Hydrogen at the focus of a hard half spheroid

Let r₁ and r₂ be the distances from z = −2 and z = 2 on the axis. An electron is kept to r₁ + r₂ < 8 and z > 0, with ψ = 0 on the boundary and H = −½∇² − 1/r₂, in atomic units. Enclose E, the lowest level with L_z = 2, in the 3D continuum.

Bounds are rounded outwards (lower ones down, upper ones up), as are the least and greatest ratios before they are added. Gaps come from the printed numbers.

Removing the wall gives E ≥ −1/18. The ball of radius 2 about the nucleus fits inside, so a local-energy bound in it gives E ≤ 3.328. The ball of radius 4 contains the cavity, so a local-energy bound in it gives E ≥ 0.62135.

With ξ, η = (r₁ ± r₂)/4 and ψ = (x + iy)² f(ξ)g(η), 2r₁r₂(H − ε)ψ/ψ = α(ξ) + β(η), where
  αf = (1 − ξ²)f″ − 6ξf′ − (8εξ² + 4ξ)f,
  βg = (η² − 1)g″ + 6ηg′ + (8εη² − 4η)g.
For positive f and g that vanish at the wall, min α + min β ≥ 0 proves E ≥ ε, and max α + max β ≤ 0 proves E ≤ ε, since (H − ε)ψ/ψ then has one sign (Barta). Put ξ = 1 + t in f and η = 1 − t in g, with derivatives in t from now on. When a quotient's numerator and denominator are expanded in t^j(1 − t)^(n − j), it is a weighted mean of the ratios of their coefficients.

At ε = 1.31:
  αf = −(2t + t²)f″ − (6 + 6t)f′ − (14.48 + 24.96t + 10.48t²)f, and a finite α needs f″(1) = −4f′(1),
  f = (1 − t)(18 − 6t − 12t² + 5t³ + 2t⁴ − t⁵) = 18 − 24t − 6t² + 17t³ − 3t⁴ − 3t⁵ + t⁶,
  α = (−116.64 + 21.6t + 92.88t² − 16t³ − 16t⁴ − 21.84t⁵ + 4t⁶ + 10.48t⁷)/(18 − 6t − 12t² + 5t³ + 2t⁴ − t⁵),
  with ratios −116.64/18 ≈ −6.480, −794.88/120 ≈ −6.624, −2226.96/330 ≈ −6.748, −3310/485 ≈ −6.825, −2801.6/412 ≈ −6.800, −1362.48/203 ≈ −6.712, −374.16/54 ≈ −6.929, −41.52/6 ≈ −6.920.
  βg = −(2t − t²)g″ − (6 − 6t)g′ + (6.48 − 16.96t + 10.48t²)g, and a finite β needs g″(1) = 0,
  g = (1 − t)(9 + 8t − 3t² − 2t³ + t⁴) = 9 − t − 11t² + t³ + 3t⁴ − t⁵,
  β = (64.32 + 75.2t − 68.8t² − 6.24t³ + 58.96t⁴ − 37.92t⁵ + 10.48t⁶)/(9 + 8t − 3t² − 2t³ + t⁴),
  with ratios 64.32/9 ≈ 7.147, 461.12/62 ≈ 7.437, 1272/172 ≈ 7.395, 1756.96/246 ≈ 7.142, 1344.24/192 ≈ 7.001, 548/78 ≈ 7.026, 96/13 ≈ 7.385.
Since −6.93 + 7.00 > 0, E ≥ 1.31.

At ε = 1.37:
  αf = −(2t + t²)f″ − (6 + 6t)f′ − (14.96 + 25.92t + 10.96t²)f,
  f = (1 − t)(14 − t − 17t² + 11t³ − 2t⁴) = 14 − 15t − 16t² + 28t³ − 13t⁴ + 2t⁵,
  α = (−119.44 + 88.08t − 53.2t² + 59.04t³ + 31.12t⁴ − 68.72t⁵ + 21.92t⁶)/(14 − t − 17t² + 11t³ − 2t⁴),
  with ratios −119.44/14 ≈ −8.531, −628.56/83 ≈ −7.573, −1404.4/188 ≈ −7.470, −1661.76/213 ≈ −7.802, −1021.76/129 ≈ −7.921, −318.4/40 ≈ −7.960, −41.2/5 ≈ −8.240.
  βg = −(2t − t²)g″ − (6 − 6t)g′ + (6.96 − 17.92t + 10.96t²)g,
  g = (1 − t)(14 + 13t − 2t² − 7t³ + 3t⁴) = 14 − t − 15t² − 5t³ + 10t⁴ − 3t⁵,
  β = (103.44 + 79.6t + 86.56t² − 290.4t³ + 274.4t⁴ − 130.48t⁵ + 32.88t⁶)/(14 + 13t − 2t² − 7t³ + 3t⁴),
  with ratios 103.44/14 ≈ 7.389, 700.24/97 ≈ 7.219, 2036.16/273 ≈ 7.458, 2920.64/395 ≈ 7.394, 2270.16/310 ≈ 7.323, 912/126 ≈ 7.238, 156/21 ≈ 7.429.
Since −7.47 + 7.46 < 0, E ≤ 1.37.

Polynomials fitted to flatten α and β do better, and are checked exactly. Numerical solutions guide the fits and each ε. The ranges are taken at ε ≈ E, and gaps are relative to the rise 1.40 above the free level. Degree 2 gave no enclosure.
degree | range of α | range of β | lower | upper | relative gap | seconds
3 | 5.5 | 0.74 | 1.22 | 2.12 | 0.64 | 0.2
4 | 0.95 | 0.52 | 1.29 | 1.40 | 0.079 | 0.09
6 | 0.018 | 0.011 | 1.3399 | 1.3420 | 0.0015 | 0.1
8 | 1.9e-4 | 8.9e-4 | 1.340859 | 1.340934 | 5.4e-5 | 0.2
11 | 4.1e-8 | 8.9e-6 | 1.34089598 | 1.34089661 | 4.5e-7 | 0.2
15 | 1.8e-12 | 1.7e-8 | 1.3408962891 | 1.3408962904 | 9.3e-10 | 0.2
α and β approach the separation constants −7.280 and 7.280 (uncertified).

Varying the wall's ξ:
wall's ξ | lower | upper
1.7 | 2.240623 | 2.240624
2 | 1.340896 | 1.340897
2.4 | 0.777541 | 0.777542
2.8 | 0.492433 | 0.492434